BeB⁸⁺ at a bond length of 1.5, lowest δ state: a two-sided bound from Temple's inequality, and the terms that raise the lower bound

An electron moves around two fixed nuclei on the z axis: A, of charge 5, at z = −0.75, and B, of charge 4, at z = 0.75. The boron nucleus is A, not B. The electron's distances are a from A and b from B. E is the lowest level with angular momentum 2 about the z axis. In atomic units, without the constant Coulomb energy between A and B,
  H = −∇²/2 + V, with V = −5/a − 4/b.
The task is to bound E from both sides, without a basis set. Proved bounds are rounded outwards at each step, starting from unrounded values. The window and the final percentages come from the printed energies, and a number after “at most” is rounded up.

The configurations are |a − b| ≤ 1.5 ≤ a + b. Let c = (a² + b² − 2.25)/(2ab), the cosine of the angle between the directions to A and B. The lowest state is unique and has no nodes beyond those that its symmetry forces, so it is χ times a function of a and b, where χ = (x + iy)². As ∇²χ = 0, ∇²(χf) = χΔf, where Δf = ∇²f + 2∇χ·∇f/χ. Then
  |∇a|² = 1, |∇b|² = 1, ∇a·∇b = c, Δa = 6/a, Δb = 6/b.

Let E₁ be the next level among states of this form, or the start of their continuum if there is none. On these states (H − E)(H − E₁) ≥ 0, as no level lies between. For a trial state with mean ⟨H⟩ < E₁ and variance σ² = ⟨H²⟩ − ⟨H⟩², that gives
  ⟨H⟩ − σ²/(E₁ − ⟨H⟩) ≤ E ≤ ⟨H⟩ (Temple's inequality).
E₁ may be replaced by a proved lower bound that is still above ⟨H⟩, but not by a variational estimate, which is too high. So first bound E₁ from below.

Give the nuclei shares κ₁ and κ₂ of the kinetic energy, with κ₁ + κ₂ = 1. The two parts are hydrogen-like, with levels −25/(2κ₁n²) and −8/(κ₂n²) for n ≥ 3. At the best split, these add up to −(5/n₁ + 4/n₂)²/2. By Weyl's inequality, n₁ = n₂ = 3 bounds the lowest level, and n₁ = 4, n₂ = 3 the second. This proves E₁ ≥ −961/288 ≥ −3.337.

That argument ignores how much the two nuclei's lowest orbitals overlap. The Birman–Schwinger principle uses it. Let T = (k² − ∇²)/2. The eigenvalues of T⁻¹(1/a) are 1/(kn) for n ≥ 3, and the largest belongs to the Sturmian χ exp(−ka). So in the inner product ⟨f|T|g⟩,
  kT⁻¹(5/a + 4/b) ≤ 9/4 + (5Π₁ + 4Π₂)/12,
where Π₁ and Π₂ project on the two nuclei's Sturmians. Their overlap is O = (1 + w + 2w²/5 + w³/15) exp(−w), with w = 1.5k, so the second largest eigenvalue of 5Π₁ + 4Π₂ is Λ = 4.5 − √(0.25 + 20O²). At most one level lies below −k²/2 if 9/4 + Λ/12 ≤ k. Iterate, working from unrounded values and rounding k up:
  k | O | Λ | 9/4 + Λ/12
  2.59 | 0.3048 | 3.0483 | 2.5040
  2.51 | 0.3242 | 2.9664 | 2.4972
  2.5 | 0.3267 | 2.9559 | 2.4963
The condition holds at k = 2.5, which proves E₁ ≥ −3.125.

The better of these is E₁ ≥ −3.125. Now take ψ = χP exp(−S). For any function g,
  H(χg exp(−S)) = χ(Wg + ∇S·∇g − Δg/2) exp(−S), with W = V + ΔS/2 − |∇S|²/2.
The variance is the mean square of Hψ/ψ − ⟨H⟩, the deviation of the local energy. Each round shows how much of it lies in a few regions, but chooses its term by scanning a fixed list of 21 terms for P and 3 for S, with S limited to three terms in all. A constant in a denominator is tried at two values, and the better is used. Terms are ranked by the lower bound that they give. The best term, one of the next four, the one with the lowest ⟨H⟩ and a few drawn at random are shortlisted and optimized more thoroughly, and the best of them is kept. A large variational calculation, which is no part of the proof, is done first to set the regions and the constants, to measure gains and to judge when to stop.
The tables below are only computed. Those of the shortlists use unrounded values, and leave out near-ties with the best. For each state that is kept, P is optimized again after S is rounded, and ⟨H⟩ and σ² are enclosed by quadrature with rigorous error bounds.

Start with S = 1.45a + 0.95b and P = 1. The local energy is
  W = −0.65/a − 1.15/b − 1.5025 − 1.3775c,
so its mean and variance follow from those of its terms, which are shown rounded:
  term | mean | covariances with the terms so far
  1/a | 0.671758 | 0.07311
  1/b | 0.604262 | 0.01779, 0.04888
  c | 0.595024 | −0.04510, −0.04163, 0.06282
Then ⟨H⟩ ≈ −3.45369 and σ² ≤ 0.0287. Temple's correction is at most 0.0287/0.328 ≤ 0.0875, which proves −3.5412 ≤ E ≤ −3.4536.

Round 1. Of four regions, which may overlap, those with the most variance are:
  region | probability | share of σ² | mean deviation there
  a < 1 | 10% | 33% | −0.03
  b < 0.5 | under 0.5% | 8% | −1.3
  c < 0.2 | 8% | 23% | 0.15
With S = αa + βb, some shortlisted terms for P have these values of ∇S·∇g − Δg/2:
  g = 1/(1 + b)³: 9/(b(1 + b)⁴) − 3β/(1 + b)⁴ − 3αc/(1 + b)⁴ − 6/(1 + b)⁵
  g = (a − b)⁶: −18(a − b)⁵/a + 18(a − b)⁵/b + 30(a − b)⁴(c − 1) + 6α(1 − c)(a − b)⁵ + 6β(a − b)⁵(c − 1)
  g = (a − b)²: −6(a − b)/a + 6(a − b)/b + 2(c − 1) + 2α(1 − c)(a − b) + 2β(a − b)(c − 1)
With all the parameters optimized again for each shortlisted term:
  term | its coefficient | ⟨H⟩ | σ² | lower bound
  1/(1 + b)³ in P | 0.34 | −3.45270 | 0.0270 | −3.5352
  (a − b)⁶ in P | 0.015 | −3.45567 | 0.0226 | −3.5242
  (a − b)² in P | 0.13 | −3.46028 | 0.00309 | −3.4695
  (a − b)² in S | −0.12 | −3.46028 | 0.00303 | −3.4693
Keep (a − b)² in S. Rounded, S = 1.39a + 1.01b − 0.12(a − b)² and P = 1.
Then ⟨H⟩ ≈ −3.460130 and σ² ≤ 0.00312. Temple's correction is at most 0.00312/0.335 ≤ 0.00932, which proves −3.46945 ≤ E ≤ −3.46012.

Round 2. Of four regions, which may overlap, those with the most variance are:
  region | probability | share of σ² | mean deviation there
  a < 1 | 10% | 23% | 0.007
  a > 2.5 | 10% | 33% | 0.09
  c < 0.2 | 8% | 26% | 0.07
With S = αa + βb + γ(a − b)², some shortlisted terms for P have these values of ∇S·∇g − Δg/2:
  g = 1/(5 + a + b): 3/(a(5 + a + b)²) + 3/(b(5 + a + b)²) − α(1 + c)/(5 + a + b)² − β(1 + c)/(5 + a + b)² − 2(1 + c)/(5 + a + b)³
  g = a: −3/a + α + 2γ(1 − c)(a − b) + βc
With all the parameters optimized again for each shortlisted term:
  term | its coefficient | ⟨H⟩ | σ² | lower bound
  1/(5 + a + b) in P | −3.2 | −3.4613610 | 7.15×10⁻⁵ | −3.461574
  (a − b)/(a + b) in P | 0.030 | −3.4602927 | 0.00299 | −3.46921
  a in P | 0.41 | −3.4608309 | 0.00119 | −3.46439
  b(a − b)² in P | no gain (meaning under about 1% of what is left to gain)
Keep 1/(5 + a + b) in P. Rounded, S = 1.48a + 1.103b − 0.123(a − b)² and P = 1 − 3.22/(5 + a + b).
Then ⟨H⟩ ≈ −3.4613612 and σ² ≤ 7.20×10⁻⁵. Temple's correction is at most 7.20×10⁻⁵/0.336 ≤ 2.15×10⁻⁴, which proves −3.461577 ≤ E ≤ −3.461361.

Round 3. Of four regions, which may overlap, those with the most variance are:
  region | probability | share of σ² | mean deviation there
  a < 1 | 10% | 48% | −0.004
  b < 0.5 | under 0.5% | 6% | −0.045
  c < 0.2 | 8% | 22% | within ±0.0005
With S = αa + βb + γ(a − b)², some shortlisted terms for P have these values of ∇S·∇g − Δg/2:
  g = (a − b)³: −9(a − b)²/a + 9(a − b)²/b + 6(a − b)(c − 1) + 3α(1 − c)(a − b)² + 3β(a − b)²(c − 1) + 12γ(1 − c)(a − b)³
  g = 1/(1 + b): 3/(b(1 + b)²) − β/(1 + b)² + 2γ(1 − c)(a − b)/(1 + b)² − αc/(1 + b)² − 1/(1 + b)³
  g = 1/(1 + a): 3/(a(1 + a)²) − α/(1 + a)² + 2γ(a − b)(c − 1)/(1 + a)² − βc/(1 + a)² − 1/(1 + a)³
  g = 1/(2 + a + b): 3/(a(2 + a + b)²) + 3/(b(2 + a + b)²) − α(1 + c)/(2 + a + b)² − β(1 + c)/(2 + a + b)² − 2(1 + c)/(2 + a + b)³
  g = 1/(1 + b)²: 6/(b(1 + b)³) − 2β/(1 + b)³ + 4γ(1 − c)(a − b)/(1 + b)³ − 2αc/(1 + b)³ − 3/(1 + b)⁴
With all the parameters optimized again for each shortlisted term:
  term | its coefficient | ⟨H⟩ | σ² | lower bound
  (a − b)³ in P | 0.0026 | −3.46137000 | 9.57×10⁻⁶ | −3.4613984
  1/(1 + b) in P | 0.0078 | −3.46136180 | 7.00×10⁻⁵ | −3.461570
  1/(1 + a) in P | −0.0084 | −3.46136199 | 6.93×10⁻⁵ | −3.461568
  1/(2 + a + b) in P | no gain
  a(a − b)² in P | 0.0037 | −3.46136533 | 2.83×10⁻⁵ | −3.4614493
  1/(1 + b)² in P | 0.0062 | −3.46136188 | 6.93×10⁻⁵ | −3.461568
Keep (a − b)³ in P. Rounded, S = 1.485a + 1.097b − 0.1247(a − b)² and P = 1 − 3.21/(5 + a + b) + 0.0026(a − b)³.
Then ⟨H⟩ ≈ −3.46136982 and σ² ≤ 9.81×10⁻⁶. Temple's correction is at most 9.81×10⁻⁶/0.336 ≤ 2.92×10⁻⁵, which proves −3.4613991 ≤ E ≤ −3.4613698.

Round 4. Of four regions, which may overlap, those with the most variance are:
  region | probability | share of σ² | mean deviation there
  a < 1 | 10% | 27% | −0.0006
  b < 0.5 | under 0.5% | 16% | 0.012
  c < 0.2 | 8% | 21% | −0.0008
With S = αa + βb + γ(a − b)², some shortlisted terms for P have these values of ∇S·∇g − Δg/2:
  g = (a + b)³: −9(a + b)²/a − 9(a + b)²/b − 6(1 + c)(a + b) + 3α(1 + c)(a + b)² + 3β(1 + c)(a + b)²
  g = (a − b)⁶: −18(a − b)⁵/a + 18(a − b)⁵/b + 30(a − b)⁴(c − 1) + 6α(1 − c)(a − b)⁵ + 6β(a − b)⁵(c − 1) + 24γ(1 − c)(a − b)⁶
  g = 1/(1 + b)³: 9/(b(1 + b)⁴) − 3β/(1 + b)⁴ + 6γ(1 − c)(a − b)/(1 + b)⁴ − 3αc/(1 + b)⁴ − 6/(1 + b)⁵
With all the parameters optimized again for each shortlisted term:
  term | its coefficient | ⟨H⟩ | σ² | lower bound
  (a + b)³ in P | −0.000010 | −3.46137007 | 9.44×10⁻⁶ | −3.4613981
  (a − b)⁶ in P | −0.00028 | −3.46137064 | 2.92×10⁻⁶ | −3.4613793
  1/(1 + b)³ in P | −0.0033 | −3.46137018 | 8.87×10⁻⁶ | −3.4613966
  1/(1 + b)² in P | −0.0035 | −3.46137019 | 8.99×10⁻⁶ | −3.4613969
Keep (a − b)⁶ in P. Rounded, S = 1.484a + 1.0976b − 0.1258(a − b)² and P = 1 − 3.2/(5 + a + b) + 0.0024(a − b)³ − 0.0003(a − b)⁶.
Then ⟨H⟩ ≈ −3.461370687 and σ² ≤ 2.98×10⁻⁶. Temple's correction is at most 2.98×10⁻⁶/0.336 ≤ 8.87×10⁻⁶, which proves −3.46137956 ≤ E ≤ −3.46137068.

Round 5. Of four regions, which may overlap, those with the most variance are:
  region | probability | share of σ² | mean deviation there
  a < 1 | 10% | 41% | within ±0.00005
  a > 2.5 | 8% | 8% | 0.0002
  c < 0.2 | 8% | 20% | 0.0005
With S = αa + βb + γ(a − b)², some shortlisted terms for P have these values of ∇S·∇g − Δg/2:
  g = (a − b)²: −6(a − b)/a + 6(a − b)/b + 2(c − 1) + 2α(1 − c)(a − b) + 2β(a − b)(c − 1) + 8γ(1 − c)(a − b)²
  g = (a − b)⁴: −12(a − b)³/a + 12(a − b)³/b + 12(a − b)²(c − 1) + 4α(1 − c)(a − b)³ + 4β(a − b)³(c − 1) + 16γ(1 − c)(a − b)⁴
  g = ab: −3a/b − 3b/a − c + αb + βa + 2γa(a − b)(c − 1) + 2γb(1 − c)(a − b) + αac + βbc
  g = 1/(a + b): 3/(a(a + b)²) + 3/(b(a + b)²) − α(1 + c)/(a + b)² − β(1 + c)/(a + b)² − 2(1 + c)/(a + b)³
With all the parameters optimized again for each shortlisted term:
  term | its coefficient | ⟨H⟩ | σ² | lower bound
  (a − b)² in P | 0.0019 | −3.46137069 | 2.71×10⁻⁶ | −3.4613787
  (a − b)⁴ in P | −0.00096 | −3.46137071 | 1.48×10⁻⁶ | −3.4613751
  a in P | −0.0050 | −3.46137080 | 2.55×10⁻⁶ | −3.4613784
  ab in P | −0.00091 | −3.46137075 | 2.73×10⁻⁶ | −3.4613789
  1/(a + b) in P | no gain
  1/(1 + a) in P | 0.0041 | −3.46137083 | 2.44×10⁻⁶ | −3.4613781
Keep (a − b)⁴ in P, although 1/(1 + a) in P gives a lower ⟨H⟩. Rounded, S = 1.484a + 1.0977b − 0.127(a − b)² and P = 1 − 3.2/(5 + a + b) + 0.0023(a − b)³ + 0.00004(a − b)⁶ − 0.00095(a − b)⁴.
Then ⟨H⟩ ≈ −3.461370697 and σ² ≤ 1.52×10⁻⁶. Temple's correction is at most 1.52×10⁻⁶/0.336 ≤ 4.53×10⁻⁶, which proves −3.46137523 ≤ E ≤ −3.46137069.
Only five rounds were planned, so stop here.

The window is 4.5×10⁻⁶ wide, at most 1.4×10⁻⁶ of the binding energy below the continuum for this symmetry at 0. The large variational calculation gives E ≈ −3.46137111 and E₁ ≤ −2.465 (computed). So 91% of the window lies below E, and a better bound on E₁ could cut Temple's correction by at most 67%.